Flux 0 or π in the extended Hubbard model on the two-leg ladder

Spin-½ electrons move on an infinite one-dimensional lattice with sites A and B in each cell. Each cell's bonds, with the far end's cell offset in brackets, are of two types:
  α (legs): A–A(1), B–B(1), with t = 1
  β (rungs): A–B, with t = 2
Each site has three bonds.

  H = Σ_bonds [−t T_ij + V n_i n_j] + Σ_sites U d_i,

with T_ij = Σ_σ (c†_iσ c_jσ + h.c.), n_i = n_i↑ + n_i↓ and d_i = n_i↑ n_i↓. Here V = 3 and U = 4. In a second model t has the opposite sign on A–A(1), in every cell. Which has the lower ground-state energy per site e, at n = 1/4, 1/2, 1, 5/4 and 3/2 electrons per site?

Bounds are rounded outwards (lower ones down, upper ones up), and a tiny safety margin can shift even round values. Gaps come from the printed numbers.

Only the product of signs around a ring matters. The mean diagonal element of the k-th power of the matrix −t_ij sums closed walks of k steps. For k = 2 to 6 it is 6, 0, 70, 0 and 924 in the first model, and 6, 0, 38, 0 and 252 in the second, so rings of four sites tell them apart.

Lower bounds come from Anderson's argument. In a symmetry-averaged state equivalent terms have equal means, so one cell of H − μ Σ n_i has the same mean as any cluster operator h with the same total coefficient for each type of term. That mean is at least the lowest level of h over all particle numbers. All sites are equivalent. In the second model the symmetries may change signs of c, so within a type a hopping on a reversed bond counts with a minus sign. The coefficients are optimized on the sites A0 A1 B1 A2, and then on A0 B0 A1 B1 A2 B2 A3 B3, there with T_ij and S_i·S_j allowed on further pairs (S_i the spin at i), in 5 s a point. Sites are named by position, so B1 is site B of cell 1. Upper bounds are from matrix-product states of bond dimension up to 56. The gap between the two is given relative to the energy that the upper bound gains over uncorrelated sites, filled at random so as to minimize just the on-site terms.

For the first model at n = 1, with sites numbered from 1 as listed, the coefficients on four sites, at μ = 11, round to
  h = −2(T_12 + T_24)/2 − 2 T_23 + 7.59(d_1 + d_4)/2 − 3.96 d_2 + 4.37 d_3 + 6(n_1 n_2 + n_2 n_4)/2 + 3 n_2 n_3 − 9.79(n_1 + n_4)/2 − 7.02 n_2 − 5.19 n_3.
With 0, 1, 2, … electrons the lowest levels are about 0.00, −8.69, −19.318, −18.89, −19.319, −18.89, −19.317, −8.69, 0.00. The proved minimum gives e ≥ [−19.3188 + 11 × 2]/2 ≥ 1.340. A separate certificate, not shown, has less rounded coefficients, and its own minimum over all particle numbers gives 1.341.

The table's other lower bounds, including all those on 8 sites, come from separate certificates that are not shown. Unless stated otherwise, what follows uses the better lower bound in each row.
n | model | lower bound, 4 sites | lower bound, 8 sites | upper bound | uncorrelated sites | gap
1/4 | first | −1.001 | −0.853 | −0.793 | 0.281 | 5.6%
1/4 | second | −1.001 | −0.645 | −0.602 | 0.281 | 4.9%
1/2 | first | −1.192 | −0.842 | −0.756 | 1.125 | 4.6%
1/2 | second | −1.192 | −0.642 | −0.579 | 1.125 | 3.7%
1 | first | 1.341 | 1.477 | 1.480 | 4.500 | 0.099%
1 | second | 1.341 | 1.436 | 1.448 | 4.500 | 0.39%
5/4 | first | 5.118 | 5.667 | 5.761 | 8.031 | 4.1%
5/4 | second | 5.118 | 5.689 | 5.811 | 8.031 | 5.5%
3/2 | first | 9.808 | 10.158 | 10.244 | 12.125 | 4.6%
3/2 | second | 9.808 | 10.358 | 10.420 | 12.125 | 3.6%

The second energy minus the first lies, at
  n = 1/4: between −0.645 + 0.793 = 0.148 and −0.602 + 0.853 = 0.251, so the first model is lower.
  n = 1/2: between −0.642 + 0.756 = 0.114 and −0.579 + 0.842 = 0.263, so the first model is lower.
  n = 1: between 1.436 − 1.480 = −0.044 and 1.448 − 1.477 = −0.029, so the second model is lower.
  n = 5/4: between 5.689 − 5.761 = −0.072 and 5.811 − 5.667 = 0.144, so these bounds do not decide. The trial energies differ by 0.05.
  n = 3/2: between 10.358 − 10.244 = 0.114 and 10.420 − 10.158 = 0.262, so the first model is lower.
The 4-site bound has no ring in it, so it cannot tell the models apart. By continuity the two energies cross between n = 1/2 and 1, and between n = 1 and 3/2.